Temple's bound for an excited level of Li₃H₃¹¹⁺ as a piece of the face-centred cubic lattice

Nuclei 1–6, of charges 1, 3, 3, 1, 1, 3, are fixed at (0,1,0), (0,1,2), (1,0,0), (1,1,1), (2,0,1) and (2,2,1), in units of 1/√2. An electron in ℝ³, at distances r₁, …, r₆ from them, has H = −½Δ − 1/r₁ − 3/r₂ − 3/r₃ − 1/r₄ − 1/r₅ − 3/r₆ in atomic units. We enclose the lowest level E that transforms like x under C₂, about the centroid, from a trial function's mean ⟨H⟩ and variance σ².

Bounds are rounded outwards (lower ones down, upper ones up), and gaps come from the printed numbers. Each basis's ⟨H⟩ and Eckart's numerator are rounded up, and ρ and Eckart's denominator down.

The point group C₂ makes the sites within {1,5} and {2,6} equivalent. The distances, which the sums use unrounded, are
site | to 1 | to 2 | to 3 | to 4 | to 5 | to 6 | others' charge/distance, summed
1 | 0 | 1.41 | 1 | 1 | 1.73 | 1.73 | 8.43
2 | 1.41 | 0 | 1.73 | 1 | 1.73 | 1.73 | 5.75
3 | 1 | 1.73 | 0 | 1 | 1 | 1.73 | 6.46
4 | 1 | 1 | 1 | 0 | 1 | 1 | 11.0

All trial functions below have E's symmetry. If ρ is at most the next level of that symmetry, then ⟨(H−E)(H−ρ)⟩ ≥ 0, so E ≥ ⟨H⟩ − σ²/(ρ − ⟨H⟩) once ⟨H⟩ < ρ. Birman–Schwinger with N Sturmian shells on each of the 6 sites and a bounded tail certifies these floors under the first three such levels:
N | lowest | second | third | time
2 | −18.1 | −11.3 | −10.4 | 20 ms
4 | −11.9 | −8.02 | −7.31 | 20 ms
6 | −10.7 | −7.86 | −6.92 | 60 ms
8 | −10.4 | −7.84 | −6.85 | 0.3 s
10 | −10.27 | −7.831 | −6.818 | 1.4 s
So take ρ = −7.84.

As a first trial function u, add up
3e^(−rᵢ²) + 10e^(−5rᵢ²) + 6e^(−30rᵢ²) for i = 2, and its negative for i = 6.
With T = −½Δ and V = T − H, normalized u has ⟨T⟩ = 4.97, ⟨V⟩ = 14.89, ‖Tu‖² = 76.0, 2⟨Tu,Vu⟩ = 255.8 and ⟨V²⟩ = 298.5. So ⟨H⟩ is in [−9.92, −9.91] and σ² = ‖Hu‖² − ⟨H⟩² ≈ 76.0 − 255.8 + 298.5 − 98.4, from unrounded integrals, is at most 20.3, which gives E ≥ −9.92 − 20.3/2.07 ≥ −19.8.

Now give each site Gaussians with exponents 0.1×2.5ʲ, j = 0–32 for s, 0–16 for p, 0–7 for d and 2–5 for f, and keep their combinations of that symmetry; the interval integrals take 13 s. Temple uses the Ritz vector, and Lehmann's bound is Temple's maximized over the basis, which grows in j or in angular momentum, whichever gives the smaller σ². The split is the percentage of σ² within 0.04 of a site, from 0.04 to 0.4, and beyond 0.4 (uncertified).
basis | size | ⟨H⟩ | σ² ≤ | split | Temple | Lehmann | its gap/(−E)
s, j≤4 | 10 | −9.627 | 25.4 | 40/51/9 | −23.85 | −20.73 | 109%
s, j≤7 | 16 | −10.01 | 16.6 | 85/12/3 | −17.7 | −15.8 | 57%
s, j≤11 | 24 | −10.02 | 3.85 | 80/5/15 | −11.8 | −11.7 | 17%
s, j≤16 | 34 | −10.026 | 1.09 | 30/17/53 | −10.53 | −10.51 | 4.8%
sp, j≤16 | 204 | −10.163 | 0.317 | 96/1/3 | −10.30 | −10.30 | 1.3%
sp, j≤21 | 214 | −10.1636 | 0.0459 | 70/11/19 | −10.184 | −10.182 | 0.18%
sp, j≤26 | 224 | −10.16368 | 0.0178 | 23/29/48 | −10.1714 | −10.1698 | 0.060%
spd, j≤26 | 336 | −10.16413 | 0.00451 | 71/9/20 | −10.1661 | −10.1659 | 0.017%
spd, j≤32 | 348 | −10.164137 | 0.00161 | 19/24/57 | −10.16483 | −10.16466 | 0.0051%
spdf, j≤32 | 436 | −10.164162 | 0.000485 | 43/15/42 | −10.16438 | −10.16436 | 0.0019%
In the last row Temple's bound is 0.000485/2.32 ≈ 0.00021 under ⟨H⟩, and beats the Sturmian floor −10.27.

Raising the top exponent from 232831 to 2.3×10⁷ divides σ² by 6.9 and lifts Temple's bound by 0.12, while the unrounded ⟨H⟩ moves by 5×10⁻⁸. A missing cusp costs variance in proportion to (charge × ψ)² at the site. The best ψ has |ψ| = 0.076 at {1,5}, |ψ| = 2.1 at {2,6}, |ψ| < 0.0001 at {3} and |ψ| < 0.0001 at {4}, which, counting every site, predicts shares of <1%, 100%, <1% and <1%; within 0.04 of the sites, the row sp, j≤16 has <1%, 100%, <1% and <1%.

Leaving out some of the 436 functions moves the two unrounded bounds as follows:
left out | ⟨H⟩ rises by | Lehmann falls by
j>11 | 4.6×10⁻⁵ | 0.81
exponents up to 0.25 | 2.7×10⁻⁷ | 1.7×10⁻⁶
p | 0.0056 | 0.043
d | 0.00025 | 0.0029
f | 2.5×10⁻⁵ | 0.00030
those on {1,5} | 0.00018 | 0.00047
those on {2,6} | 0.68 | 2.9
those on {3} | 0.00013 | 0.0013
those on {4} | 0.00047 | 0.0062

The second level's floor from N = 2, −11.3, is under E itself and can't serve as ρ. With ρ = −8.02 from N = 4, Temple's last gap would be 0.00023 in place of 0.00021. Lehmann's method with two levels under ρ = −6.82 gives E ≥ −10.16430. Its floor for the second level of this symmetry, with the second Ritz value, puts that level in [−7.82544, −7.82520], which is [2.33872, 2.33910] above E. By Eckart's inequality, at most (⟨H⟩ − E)/(ρ − E) ≤ 0.00014/2.32 ≤ 6.1×10⁻⁵ of the last Ritz vector's squared norm lies outside the true state. Altogether −10.1643 ≤ E ≤ −10.164162.